Sharing the kinetic energy among the terms of the potential −1/r − 4/√r + r⁶

In the continuum in three dimensions, H = −∇² + V(r) (ħ = 1, mass ½), with V(r) = −1/r − 4/√r + r⁶. Bound the lowest level E for ℓ = 0, ℓ = 4 and ℓ = 6 by splitting H into three one-term problems. Errors, in brackets, are relative to the kinetic energy.

Bounds are rounded outwards (lower ones down, upper ones up), and the scaled levels ε are rounded down. Errors come from the printed numbers.

Give each term a share x of T = −∇². The lowest level of a sum is at least the sum of the lowest levels, which by scaling are ε/x for −1/r, 4^(4/3) ε/x^(1/3) for −4/√r and x^(3/4) ε for r⁶. Each ε is the level for coefficients of unit size. It depends on λ, where the centrifugal term is (λ² − ¼)/r². For −1/r, ε = −1/(1 + 2λ)². Validated node counts bound ε from below in the other cases. The best shares make ⟨T⟩ equal in the pieces' own ground states. Next, λ²/r² can have its own shares y, so that a piece's kinetic part is proportional to x(−d²/dr² − 1/(4r²)) + yλ²/r², and its own λ is λ√(y/x). The best y make the pieces agree on ⟨1/r²⟩ too. Moments are uncertified, as is a piece's slack, which is its energy in the true state minus its lowest level. Errors are measured from the middle of the true level's interval.

For ℓ = 0, λ = 0.5, and the true level has −2.4528 < E < −2.4527, ⟨T⟩ ≈ 4.17 and ⟨1/r²⟩ ≈ 6.28. With ε = −0.25, −0.438042 and 4.33859, equal shares give −0.750 − 4.011 + 1.903, or E ≥ −2.86 (9.8%), and ⟨T⟩ ≈ 2.25, 4.01 and 4.28. Shares 0.249, 0.331 and 0.42 give −1.004 − 4.021 + 2.264, or E ≥ −2.77 (7.6%), with ⟨T⟩ ≈ 4.03, 4.05 and 4.04, and ⟨1/r²⟩ ≈ 8.06, 7.18 and 4.59. With both kinds of share:
term | x | y | own λ | ε | level | ⟨1/r²⟩ | share of slack
−1/r | 0.16 | 0.367 | 0.75726 | −0.158159 | −0.988 | 6.49 | 31%
−4/√r | 0.27 | 0.411 | 0.61689 | −0.410154 | −4.029 | 6.49 | 34%
r⁶ | 0.57 | 0.222 | 0.31204 | 3.65995 | 2.401 | 6.49 | 35%
This sums to E ≥ −2.62 (4.0%), so y removes 47% of the error. The radial function exp(−½(r/b)²) has ⟨H⟩ ≈ 1.5/b² − 1.12838/b − 4.09106/√b + 13.125b⁶. At b = 0.602 that is 4.1390 − 1.8744 − 5.2728 + 0.6247, so E ≤ −2.383 (1.7%). The radial function exp(−½(r/b)^1.9) has ⟨H⟩ ≈ 1.37139/b² − 1.09078/b − 4.01743/√b + 18.2575b⁶. At b = 0.572 that is 4.1915 − 1.9070 − 5.3119 + 0.6395, so E ≤ −2.387 (1.6%).

For ℓ = 4, λ = 4.5, and the true level has 20.58233 < E < 20.58234, ⟨T⟩ ≈ 19.1 and ⟨1/r²⟩ ≈ 0.732. With ε = −0.01, −0.159171 and 25.0415, equal shares give −0.030 − 1.458 + 10.985, or E ≥ 9.4 (59%), and ⟨T⟩ ≈ 0.0900, 1.46 and 24.7. Shares 0.0229, 0.0483 and 0.9288 give −0.437 − 2.775 + 23.692, or E ≥ 20.48 (0.54%), with ⟨T⟩ ≈ 19.1, 19.2 and 19.1, and ⟨1/r²⟩ ≈ 0.848, 0.832 and 0.726. With both kinds of share:
term | x | y | own λ | ε | level | ⟨1/r²⟩
−1/r | 0.004 | 0.0271 | 11.713 | −0.00167609 | −0.41902 | 0.732
−4/√r | 0.013 | 0.0577 | 9.4804 | −0.10116 | −2.73175 | 0.732
r⁶ | 0.983 | 0.9152 | 4.3420 | 24.0348 | 23.72770 | 0.732
This sums to E ≥ 20.5769 (0.028%), so y removes 95% of the error. The radial function r⁴ exp(−½(r/b)^2.7) has ⟨H⟩ ≈ 11.0976/b² − 0.635603/b − 3.173/√b + 30.4246b⁶. At b = 0.762 that is 19.1126 − 0.8341 − 3.6349 + 5.9560, so E ≤ 20.600 (0.092%).

For ℓ = 6, λ = 6.5, and the true level has 34.70480 < E < 34.70481, ⟨T⟩ ≈ 29.5 and ⟨1/r²⟩ ≈ 0.579. With ε = −1/196, −0.127737 and 38.8958, equal shares give −0.02 − 1.17 + 17.06, or E ≥ 15.8 (64%), and ⟨T⟩ ≈ 0.0459, 1.17 and 38.4. Shares 0.0132, 0.0296 and 0.9572 give −0.3865 − 2.6220 + 37.6404, or E ≥ 34.631 (0.25%), with ⟨T⟩ ≈ 29.3, 29.5 and 29.5, and ⟨1/r²⟩ ≈ 0.644, 0.638 and 0.577. With both kinds of share:
term | x | y | own λ | ε | level | ⟨1/r²⟩
−1/r | 0.0021 | 0.0149 | 17.314 | −0.000787805 | −0.375145 | 0.579
−4/√r | 0.0071 | 0.0338 | 14.182 | −0.0783964 | −2.589942 | 0.579
r⁶ | 0.9908 | 0.9513 | 6.3691 | 37.9293 | 37.667286 | 0.579
This sums to E ≥ 34.7021 (0.0092%), so y removes 96% of the error. The radial function r⁶ exp(−½(r/b)^2.7) has ⟨H⟩ ≈ 16.2433/b² − 0.556039/b − 2.97227/√b + 56.4263b⁶. At b = 0.742 that is 29.5030 − 0.7494 − 3.4505 + 9.4168, so E ≤ 34.720 (0.052%).